Bounds on the charge dispersion of a superconducting island with Josephson energy −10 cos φ + 20 cos 2φ − 6 cos 4φ

A superconducting island has H = 4(n − g)² + V in units of its charging energy e²/2C, with V = −10 cos φ + 20 cos 2φ − 6 cos 4φ. The phase φ has period 2π, and n = −i d/dφ counts Cooper pairs, with no cut-off. The offset charge is g. Bound the charge dispersion, Δ, which is the ground energy at g = ½ minus that at g = 0.

Bounds, including derived ones, are rounded outwards (lower ones down, upper ones up). The relative width of Δ's interval comes from the printed numbers.

Gauging g away makes ψ periodic at g = 0 and antiperiodic at g = ½. Let E₀ be the lowest periodic level, and E₊ and E₋ the lowest even and odd antiperiodic ones, so that Δ = min(E₊, E₋) − E₀. In z = cos φ, V = −48z⁴ + 88z² − 10z − 26. Each of these states has the sign of a known function G, so μₜ = ∫zᵗ Gψ dφ are moments of a positive measure (Handy and Bessis). Write (H − E)Gh = GR, with primes for d/dz. Then ∫GRψ = 0 for h = zᵗ is their recursion, and their Hankel minors are nonnegative.
For E₀, with G = 1 and μ₀ = 1:
  R = (4z² − 4)h″ + 4zh′ + (−48z⁴ + 88z² − 10z − 26 − E)h
  −48μₜ₊₄ + 88μₜ₊₂ − 10μₜ₊₁ + [2(2t² − 13) − E]μₜ − 4t(t − 1)μₜ₋₂ = 0
  μ₄ = (−26 − E − 10μ₁ + 88μ₂)/48
  μ₅ = (−22μ₁ − Eμ₁ − 10μ₂ + 88μ₃)/48
  μ₆ = (−334 − 11E − 110μ₁ + 908μ₂ − 6Eμ₂ − 60μ₃)/288
  μ₂μ₄ − μ₃² = (−26μ₂ − Eμ₂ − 10μ₁μ₂ + 88μ₂² − 48μ₃²)/48 ≥ 0
For E₊, with G = cos(φ/2) and μ₀ = 1:
  R = (4z² − 4)h″ + (8z − 4)h′ + (−48z⁴ + 88z² − 10z − 25 − E)h
  −48μₜ₊₄ + 88μₜ₊₂ − 10μₜ₊₁ + [(4t² + 4t − 25) − E]μₜ − 4tμₜ₋₁ − 4t(t − 1)μₜ₋₂ = 0
  μ₄ = (−25 − E − 10μ₁ + 88μ₂)/48
  μ₅ = (−4 − 17μ₁ − Eμ₁ − 10μ₂ + 88μ₃)/48
  μ₆ = (−323 − 11E − 158μ₁ + 962μ₂ − 6Eμ₂ − 60μ₃)/288
  μ₂μ₄ − μ₃² = (−25μ₂ − Eμ₂ − 10μ₁μ₂ + 88μ₂² − 48μ₃²)/48 ≥ 0
For E₋, with G = sin(φ/2) and μ₀ = 1:
  R = (4z² − 4)h″ + (8z + 4)h′ + (−48z⁴ + 88z² − 10z − 25 − E)h
  −48μₜ₊₄ + 88μₜ₊₂ − 10μₜ₊₁ + [(4t² + 4t − 25) − E]μₜ + 4tμₜ₋₁ − 4t(t − 1)μₜ₋₂ = 0
  μ₄ = (−25 − E − 10μ₁ + 88μ₂)/48
  μ₅ = (4 − 17μ₁ − Eμ₁ − 10μ₂ + 88μ₃)/48
  μ₆ = (−323 − 11E − 62μ₁ + 962μ₂ − 6Eμ₂ − 60μ₃)/288
  μ₂μ₄ − μ₃² = (−25μ₂ − Eμ₂ − 10μ₁μ₂ + 88μ₂² − 48μ₃²)/48 ≥ 0

An h with R > 0 contradicts this, and so excludes E. For G = 1 and E = −10,
  h = z⁶ − 0.5z⁵ − 3z⁴ + 1.07z³ + 3.8z² − 0.8z − 1.98
  h′ = 6z⁵ − 2.5z⁴ − 12z³ + 3.21z² + 7.6z − 0.8
  h″ = 30z⁴ − 10z³ − 36z² + 6.42z + 7.6
  R = −48z¹⁰ + 24z⁹ + 232z⁸ − 105.36z⁷ − 313.4z⁶ + 120.56z⁵ + 154.74z⁴ − 47z³ − 22.24z² + 3.72z + 1.28
R is positive for −1 < z < 1, with minimum 0.079 at z ≈ 0.966. Here h changes sign at z ≈ −0.969. Kept only where h < 0, so that hR < 0, the test function is a trial state of energy below E, so E₀ < −10.
For G = cos(φ/2) and E = −11.5,
  h = −z⁶ − z⁵ + 4.8z⁴ + z³ − 6.5z² − 0.7z + 4.03
  h′ = −6z⁵ − 5z⁴ + 19.2z³ + 3z² − 13z − 0.7
  h″ = −30z⁴ − 20z³ + 57.6z² + 6z − 13
  R = 48z¹⁰ + 48z⁹ − 318.4z⁸ − 126z⁷ + 589.9z⁶ − 8.9z⁵ − 316.24z⁴ + 41.1z³ + 50.99z² − 8.45z + 0.395
R is positive for −1 < z < 1, with minimum 0.033 at z ≈ 0.669. As h > 0 too, the local energy E + R/h exceeds E, and E₊ > −11.5 (Barta).
The table has the best bounds found as more moments are used, each with an exactly checked h. Diagonalization guides the search for E.

moments up to | E₀ | E₊ | E₋ | Δ | seconds
z⁴ | [−26.4, 24.3] | [−25.4, 25.1] | [−25.4, 25.2] | ≤ 51.5 | 0.1
z⁶ | [−20.0, 4.3] | [−19.3, 2.5] | [−19.7, 9.2] | ≤ 22.5 | 0.1
z⁸ | [−13.5, −7.0] | [−13.2, −7.2] | [−13.3, −5.7] | ≤ 6.3 | 0.1
z¹⁰ | [−11.5, −10.2] | [−11.4, −10.2] | [−11.2, −9.7] | ≤ 1.3 | 0.1
z¹² | [−10.93, −10.76] | [−10.89, −10.74] | [−10.62, −10.40] | ≤ 0.19 | 0.2
z¹⁶ | [−10.8478, −10.8462] | [−10.8151, −10.8137] | [−10.5115, −10.5093] | [0.0311, 0.0341] | 0.3
z²⁰ | [−10.8470070, −10.8469996] | [−10.8144010, −10.8143955] | [−10.510362, −10.5103518] | [0.0325986, 0.0326115] | 0.4

The last interval for Δ has a width of 4.0×10⁻⁴ times its midpoint. At g = ½ the ground state is even about φ = 0 in this gauge, and the first excitation energy lies in [0.3040335, 0.3040492].

The same method gives Δ as the capacitance is scaled, with V and the unit of energy kept.

factor | Δ
0.5 | [0.32006, 0.32056]
1 | [0.0325986, 0.0326115]
2 | [0.00100986, 0.00101045]
3 | [0.000066579, 0.000066594]